A one-dimensional cluster A₂BC with contact forces

The real line holds two bosons A of mass 9, one particle B of mass 2 and a fixed centre C. H = Σpᵢ²/2mᵢ + Σgᵢⱼδ(xᵢ − xⱼ) over six pairs (ħ = 1), where g(AA) = −1, g(AB) = 1, g(AC) = −1 and g(BC) = −4. Is A₂BC stable, and where is the bottom E of its spectrum?

Decimal bounds, including those on the margin of stability, are rounded outwards (lower ones down, upper ones up). Percentages come from the printed bounds.

A pair of reduced mass μ has the cusp exp(−κ|x|), with κ = −μg: κ(AA) = 1 × 9/2 = 9/2, κ(AB) = −1 × 18/11 = −18/11, κ(AC) = 1 × 9 = 9 and κ(BC) = 4 × 2 = 8. So A₂ is bound at −½ × 9/2 × 1 = −9/4, AC is bound at −½ × 9 × 1 = −9/2 and BC is bound at −½ × 8 × 4 = −16.

Share each particle's kinetic energy equally among its attractive pairs (two for A, one for B), which then have reduced masses μ(AA) = 9, μ(AC) = 18 and μ(BC) = 2. Dropping the AB repulsion leaves E ≥ −Σμg²/2 = −77/2 = −38.5000.

Barta: E is at least the least Hψ/ψ of any positive ψ. The product ψ of the six cusps cancels every δ, and decays in each gap at the rate a = Σκ of the pairs spanning it. With vᵢ = −∂ᵢ ln ψ/mᵢ, the six orderings up to reflection have
ordering | a | v | Hψ/ψ = −Σ½mv² | probability
AABC | 261/22, 162/11, 26 | −29/22, −7/22, −62/11, 0 | −7569/968 − 441/968 − 3844/121 = −19381/484 | 0.0675
AACB | 261/22, 162/11, 52/11 | −29/22, −7/22, 0, 26/11 | −7569/968 − 441/968 − 676/121 = −6709/484 | 0.3715
ABAC | 261/22, 437/22, 26 | −29/22, −4, −15/22, 0 | −7569/968 − 16 − 2025/968 = −12541/484 | 0.0501
ABCA | 261/22, 437/22, 261/22 | −29/22, −4, 0, 29/22 | −7569/968 − 16 − 7569/968 = −15313/484 | 0.1098
ACAB | 261/22, 437/22, 52/11 | −29/22, 0, 37/22, 26/11 | −7569/968 − 12321/968 − 676/121 = −12649/484 | 0.2754
BAAC | 52/11, 437/22, 26 | −26/11, −37/22, −15/22, 0 | −676/121 − 12321/968 − 2025/968 = −9877/484 | 0.1257
The least value, in AABC, proves E ≥ −19381/484 ≥ −40.0434. The probabilities go as 1/Πa, and averaging with their unrounded values gives E ≤ −22.3875.

The v need not be a gradient. Squaring ∂ᵢ + mᵢvᵢ proves E ≥ −max Σ½mv² whenever the separation speeds of two neighbours, before and after their exchange, add up to at least −2g: 2 for AA, −2 for AB, 2 for AC and 8 for BC. The centre C keeps v = 0. The optimum rounds to this, with v reversed and negated in mirror images.
ordering | v | Σ½mv²
AABC | −0.88, 0.12, −4.46, 0 | 23.4412
AACB | −1.49, −0.49, 0, 3.54 | 23.6025
ABAC | −1.03, −3.66, −1.08, 0 | 23.41845
ABCA | −0.91, −4, 0, 0.92 | 23.53525
ACAB | −1.19, 0, 1.51, 2.6 | 23.3929
BAAC | −2.44, −1.81, −0.81, 0 | 23.6485
In AACB, for instance, AA has 2 × 1 = 2, AC has 0.49 + 1.51 = 2 with ACAB and CB has 3.54 + 4.46 = 8 with AABC. Hence E ≥ −23.6485.

For an upper bound, let the rate in a gap depend freely on the two groups that it separates: a = 11.1 for A–ABC, 5.8 for B–A₂C, 25.5 for C–A₂B, 15.5 for A₂–BC and 19 for AB–AC.
ordering | probability | v | Σ½mv² | contacts Σga
AABC | 0.0756 | −37/30, −22/45, −5, 0 | 32.92 | −11.1 + 15.5 − 102 = −97.6
AACB | 0.3322 | −37/30, −22/45, 0, 2.9 | 16.33 | −11.1 − 15.5 − 23.2 = −49.8
ABAC | 0.0616 | −37/30, −3.95, −13/18, 0 | 24.79 | 11.1 + 19 − 25.5 = 4.6
ABCA | 0.1416 | −37/30, −3.95, 0, 37/30 | 29.29 | 11.1 − 76 − 11.1 = −76
ACAB | 0.2710 | −37/30, 0, 22/15, 2.9 | 24.94 | −11.1 − 19 + 5.8 = −24.3
BAAC | 0.1180 | −2.9, −22/15, −13/18, 0 | 20.44 | 5.8 − 19 − 25.5 = −38.7
The unrounded entries give E ≤ −22.7906, and sums of 3, 8 and 24 such functions, with identical particles told apart and then symmetrized, give −22.8355, −22.9563 and −22.9931 (0.75 s).

Against E ≤ −22.9931, relative gaps are 67% for shared kinetic energy, 74% for Barta and 2.2% for the unrounded v, whose bound is −23.5096 (8 ms). Dropping the AB repulsion lowers that to −31.189. Uncertified, the optimum's multipliers (and the trial state) give probability 0.283 (0.308) to AACB, 0.267 (0.276) to ACAB and 0.169 (0.156) to ABCA, the trial state's three likeliest orderings, while ⟨δ⟩ is 6.93 (6.90) for AA, 2.76 (3.29) for AB, 9.29 (9.71) for AC and 6.76 (6.56) for BC.

The same bound on the fragments gives thresholds of −73/4 for A₂ + BC, at least −17.3104 for A + ABC, at least −15.2100 for B + A₂C, −9/2 for AB + AC and at least −2.2501 for C + A₂B. So A₂BC is stable, by at least 4.7431 and at most 5.2596, against A₂ + BC.